Four electrons on a sphere around a monopole

Four electrons move on a continuous sphere of radius R = 2 bohr, pierced evenly by two flux quanta (all Landau levels, no Zeeman term). In units of R and ħ²/mR², and with kinetic momenta π, H = Σ½πᵢ² + ΣV over six pairs, with V = 2/r along the chord r. E is the lowest level with S = 0, L = 0.

Bounds are rounded outwards (lower ones down, upper ones up); a tiny safety margin can shift even round values. Gaps come from the printed numbers.

Shells l = 1, 2, 3, 4, … have energies 0.5, 2.5, 5.5, 9.5, … This symmetry first occurs in the configuration (1)⁴, and has 1, 1, 3, 1, 2, 2, 3, … multiplets at kinetic energies 2, 4, 6, 8, 9, 10, 11, … So r ≤ 2 gives E ≥ 2 + 6 × 1 = 8.

In Legendre polynomials 1/r = ΣPₖ and r = 4/3 − (4/5)P₁ − (4/21)P₂ − (4/45)P₃ − … By exchange symmetry and angular momentum J, that state and the first of some other symmetries have these numbers of pairs.
pair | J | ⟨1/r⟩ = ⟨P₀⟩ + ⟨P₁⟩ + … | ⟨r⟩ | S = 0, L = 0 | S = 1, L = 1 | S = 0, L = 2 | S = 1, L = 0
(1)², antisymmetric | 1 | 1 − 1/4 − 1/20 = 7/10 | 54/35 | 3 | 4 | 3 | 3/2
(1)², symmetric | 0 | 1 − 1/2 + 1/10 = 3/5 | 12/7 | 4/3 | 1/3 | 1/3 | 0
(1)², symmetric | 2 | 1 + 1/4 + 1/100 = 63/50 | 198/175 | 5/3 | 5/3 | 8/3 | 3/2
(1)(2), antisymmetric | 1 | 1 − 3/10 + 1/10 − 3/35 = 5/7 | 164/105 | 0 | 0 | 0 | 1
(1)(2), antisymmetric | 2 | 1 + 1/15 − 1/5 − 1/35 = 88/105 | 416/315 | 0 | 0 | 0 | 3/2
(1)(2), symmetric | 1 | 1 − 1/5 − 1/5 + 3/35 = 24/35 | 32/21 | 0 | 0 | 0 | 1/2
For S = 0, L = 0, first order is 2 + 2 × (2.1000 + 0.8000 + 2.1000), so E ≤ 12.001. Bazley's V ≥ Π(ΠV⁻¹Π)⁻¹Π, with Π projecting on this configuration, puts 1/⟨r⟩ for ⟨1/r⟩, giving 2 + 2 × (1.9444 + 0.7778 + 1.4731) ≈ 10.391, but the untouched levels start at 4, so only that much is proved.

Projecting V + c on all products under a kinetic cut leaves the others above cut − 6c. For example 1/(V + 1.9) ≈ 0.283 − 0.0926P₁ − 0.0484P₂ − 0.0294P₃ − … Against Rayleigh–Ritz there, relative to the Coulomb shift 9.16:
cut | multiplets | c | lower | upper | gap | time
6 | 2 | 0 | 6.000 | 11.611 | 61% | 20 ms
11 | 10 | 0 | 11.000 | 11.215 | 2.3% | 0.10 s
16 | 23 | 0.8 | 11.061 | 11.178 | 1.3% | 0.32 s
23 | 58 | 1.9 | 11.094 | 11.158 | 0.70% | 2.1 s
At the last cut c = 0 would give 11.079. Altogether 11.094 ≤ E ≤ 11.158. In the trial state's main configurations, the projected (and trial) state has weight 0.891 (0.868) in (1)⁴, 0.056 (0.069) in (1)³(2), 0.043 (0.050) in (1)²(2)², 0.005 (0.006) in (1)²(2)(3) and 0.001 (0.002) in (1)(2)³, and its pairs average P₁ ≈ −0.207 (−0.209), P₂ ≈ −0.065 (−0.071) and P₃ ≈ 0.002 (0.001).

The same method encloses those other symmetries' lowest levels.
symmetry | first in | first order | lowest level | against E
S = 1, L = 1 | (1)⁴ | 2 + 2 × (2.8000 + 0.2000 + 2.1000) ≈ 12.200 | [11.221, 11.322] | 0.063 to 0.228 above
S = 0, L = 2 | (1)⁴ | 2 + 2 × (2.1000 + 0.2000 + 3.3600) ≈ 13.320 | [11.77, 11.93] | 0.612 to 0.836 above
S = 1, L = 0 | (1)³(2) | 4 + 2 × (1.0500 + 1.8900 + 0.7143 + 1.2571 + 0.3429) ≈ 14.509 | [13.61, 13.78] | 2.452 to 2.686 above